Uncertainty principles compared for a quartic-plus-octic potential in four dimensions

(a) A particle in four dimensions has H = −∇² + V with V = r⁸ + 9r⁴ (ħ²/2m = 1). E₀ is its lowest energy with angular momentum ℓ = 2. Find which inequalities for the kinetic energy T bound E₀, and how well.
(b) As in (a), with V = 2r⁸ + 9r⁴.
(c) As in (a), with V = 4r⁸ + 9r⁴.

Bounds are rounded outwards (lower ones down, upper ones up). Gaps and percentages come from the rounded numbers as printed.

(a) Writing ψ = r²Yf(r), with Y a spherical harmonic, makes f a radial function in 8 dimensions, with ∇²f = f″ + 7f′/r and weight r⁷.

The radial field r^q has divergence (q + 7)r^(q − 1), so Cauchy–Schwarz gives 4T⟨r^(2q)⟩ ≥ (q + 7)²⟨r^(q − 1)⟩². The power means ⟨r^k⟩^(1/k) grow with k.

Hardy, q = −1. T ≥ 9⟨1/r²⟩, so H ≥ U = r⁸ + 9r⁴ + 9/r², and
  r²(U − 69/4) = r¹⁰ + 9r⁶ − 69r²/4 + 9 = (r² − 3/4)²(r⁶ + 3r⁴/2 + 171r²/16 + 227/16) + (r² − 1)² + 5r²/256 + 5/256 ≥ 0
gives E₀ ≥ 69/4 = 17.25.

Coulomb, q = 0. With s = 1/⟨1/r⟩, T ≥ 49/(4s²), while ⟨r⁸⟩ ≥ s⁸ and ⟨r⁴⟩ ≥ s⁴. So ⟨H⟩ ≥ F = s⁸ + 9s⁴ + 49/(4s²), and
  s²(F − 27425/1296) = s¹⁰ + 9s⁶ − 27425s²/1296 + 49/4 = (s² − 5/6)²(s⁶ + 5s⁴/3 + 133s²/12 + 935/54) + 439/1944 ≥ 0
gives E₀ ≥ 27425/1296 > 21.16.

Heisenberg, q = 1. With s = √⟨r²⟩, T ≥ 16/s², while ⟨r⁸⟩ ≥ s⁸ and ⟨r⁴⟩ ≥ s⁴. So ⟨H⟩ ≥ F = s⁸ + 9s⁴ + 16/s², and
  s²(F − 51/2) = s¹⁰ + 9s⁶ − 51s²/2 + 16 = s²(s² − 1)²(s⁴ + 2s² + 12) + 22(s² − 75/88)² + 7/352 ≥ 0
gives E₀ ≥ 51/2 = 25.5.

Upper bound. The mean energy of any trial state is at least E₀. The state f = e^(−ar²/2) has ⟨rⁿ⁺²⟩/⟨rⁿ⟩ = (n + 8)/(2a), and kinetic energy 4a. So ⟨H⟩ = 4a + 840/a⁴ + 180/a², which has a minimum near a = 4.98, and a = 5 gives E₀ ≤ 20 + 168/125 + 36/5 = 3568/125 < 28.55.

A more flexible state does better. Take f = (1 + 10r²/3)φ with φ = e^(−10r²/3), so that f′/φ = −200r³/9. Averaging over the normalized φ², ⟨rⁿ⁺²⟩/⟨rⁿ⟩ = 3(n + 8)/40, so ⟨r²⟩ = 3/5, ⟨r⁴⟩ = 9/20, ⟨r⁶⟩ = 81/200, ⟨r⁸⟩ = 1701/4000, ⟨r¹⁰⟩ = 5103/10000 and ⟨r¹²⟩ = 137781/200000. Then
  norm = ⟨100r⁴/9 + 20r²/3 + 1⟩ = 5 + 4 + 1 = 10
  kinetic = ⟨40000r⁶/81⟩ = 200
  potential = ⟨100r¹²/9 + 20r¹⁰/3 + 101r⁸ + 60r⁶ + 9r⁴⟩ = 15309/2000 + 1701/500 + 171801/4000 + 243/10 + 81/20 = 329427/4000
and E₀ ≤ (200 + 329427/4000)/10 < 28.24.

So 25.50 ≤ E₀ ≤ 28.24, a gap of 9.7% of the height above the bottom of the well. Numerically (uncertified) E₀ ≈ 28.162. On the same scale the lower bounds 17.25, 21.16 and 25.50 miss it by 39%, 25% and 9.5%, and the upper bounds 28.55 and 28.24 by 1.4% and 0.28%.

(b) Hardy, q = −1. T ≥ 9⟨1/r²⟩, so H ≥ U = 2r⁸ + 9r⁴ + 9/r², and
  r²(U − 141/8) = 2r¹⁰ + 9r⁶ − 141r²/8 + 9 = (r² − 3/4)²(2r⁶ + 3r⁴ + 99r²/8 + 5519/384) + (961/384)(r² − 75/124)² ≥ 0
gives E₀ ≥ 141/8 > 17.62.

Coulomb, q = 0. With s = 1/⟨1/r⟩, T ≥ 49/(4s²), while ⟨r⁸⟩ ≥ s⁸ and ⟨r⁴⟩ ≥ s⁴. So ⟨H⟩ ≥ F = 2s⁸ + 9s⁴ + 49/(4s²), and
  s²(F − 65/3) = 2s¹⁰ + 9s⁶ − 65s²/3 + 49/4 = s²(s² − 3/4)²(2s⁴ + 3s² + 99/8) + (135/8)(s² − 17/20)² + 23s²/384 + 37/640 ≥ 0
gives E₀ ≥ 65/3 > 21.66.

Heisenberg, q = 1. With s = √⟨r²⟩, T ≥ 16/s², while ⟨r⁸⟩ ≥ s⁸ and ⟨r⁴⟩ ≥ s⁴. So ⟨H⟩ ≥ F = 2s⁸ + 9s⁴ + 16/s², and
  s²(F − 105/4) = 2s¹⁰ + 9s⁶ − 105s²/4 + 16 = (s² − 7/8)²(2s⁶ + 7s⁴/2 + 4624s²/343 + 1024/49) + 1237s⁶/10976 + 89s⁴/6272 ≥ 0
gives E₀ ≥ 105/4 = 26.25.

Upper bound. The state f = e^(−ar²/2) has ⟨rⁿ⁺²⟩/⟨rⁿ⟩ = (n + 8)/(2a), and kinetic energy 4a. So ⟨H⟩ = 4a + 1680/a⁴ + 180/a², which has a minimum near a = 5.31, and a = 5 gives E₀ ≤ 20 + 336/125 + 36/5 = 3736/125 < 29.89.

A more flexible state does better. Take f = (1 + 7r²/2)φ with φ = e^(−7r²/2), so that f′/φ = −49r³/2. Averaging over the normalized φ², ⟨rⁿ⁺²⟩/⟨rⁿ⟩ = (n + 8)/14, so ⟨r²⟩ = 4/7, ⟨r⁴⟩ = 20/49, ⟨r⁶⟩ = 120/343, ⟨r⁸⟩ = 120/343, ⟨r¹⁰⟩ = 960/2401 and ⟨r¹²⟩ = 8640/16807. Then
  norm = ⟨49r⁴/4 + 7r² + 1⟩ = 5 + 4 + 1 = 10
  kinetic = ⟨2401r⁶/4⟩ = 210
  potential = ⟨49r¹²/2 + 14r¹⁰ + 449r⁸/4 + 63r⁶ + 9r⁴⟩ = 4320/343 + 1920/343 + 13470/343 + 1080/49 + 180/49 = 28530/343
and E₀ ≤ (210 + 28530/343)/10 = 10056/343 < 29.32.

So 26.25 ≤ E₀ ≤ 29.32, a gap of 11% of the height above the bottom of the well. Numerically (uncertified) E₀ ≈ 29.220. On the same scale the lower bounds 17.62, 21.66 and 26.25 miss it by 40%, 26% and 10%, and the upper bounds 29.89 and 29.32 by 2.3% and 0.34%.

(c) Hardy, q = −1. T ≥ 9⟨1/r²⟩, so H ≥ U = 4r⁸ + 9r⁴ + 9/r², and
  r²(U − 145/8) = 4r¹⁰ + 9r⁶ − 145r²/8 + 9 = r²(r² − 3/4)²(4r⁴ + 6r² + 63/4) + (81/4)(r² − 2/3)² + r²/64 ≥ 0
gives E₀ ≥ 145/8 > 18.1.

Coulomb, q = 0. With s = 1/⟨1/r⟩, T ≥ 49/(4s²), while ⟨r⁸⟩ ≥ s⁸ and ⟨r⁴⟩ ≥ s⁴. So ⟨H⟩ ≥ F = 4s⁸ + 9s⁴ + 49/(4s²), and
  s²(F − 45/2) = 4s¹⁰ + 9s⁶ − 45s²/2 + 49/4 = s²(s² − 3/4)²(4s⁴ + 6s² + 63/4) + (81/4)(s² − 223/288)² + 447/4096 ≥ 0
gives E₀ ≥ 45/2 = 22.5.

Heisenberg, q = 1. With s = √⟨r²⟩, T ≥ 16/s², while ⟨r⁸⟩ ≥ s⁸ and ⟨r⁴⟩ ≥ s⁴. So ⟨H⟩ ≥ F = 4s⁸ + 9s⁴ + 16/s², and
  s²(F − 82/3) = 4s¹⁰ + 9s⁶ − 82s²/3 + 16 = (s² − 5/6)²(4s⁶ + 20s⁴/3 + 52s²/3 + 1871/111) + (7396/999)(s² − 131/172)² ≥ 0
gives E₀ ≥ 82/3 > 27.3.

Upper bound. The state f = e^(−ar²/2) has ⟨rⁿ⁺²⟩/⟨rⁿ⟩ = (n + 8)/(2a), and kinetic energy 4a. So ⟨H⟩ = 4a + 3360/a⁴ + 180/a², which has a minimum near a = 5.76, and a = 6 gives E₀ ≤ 24 + 70/27 + 5 = 853/27 < 31.6.

So 27.3 ≤ E₀ ≤ 31.6, a gap of 14% of the height above the bottom of the well. Numerically (uncertified) E₀ ≈ 30.82. On the same scale the lower bounds 18.1, 22.5 and 27.3 miss it by 41%, 27% and 11%, and the upper by 2.5%.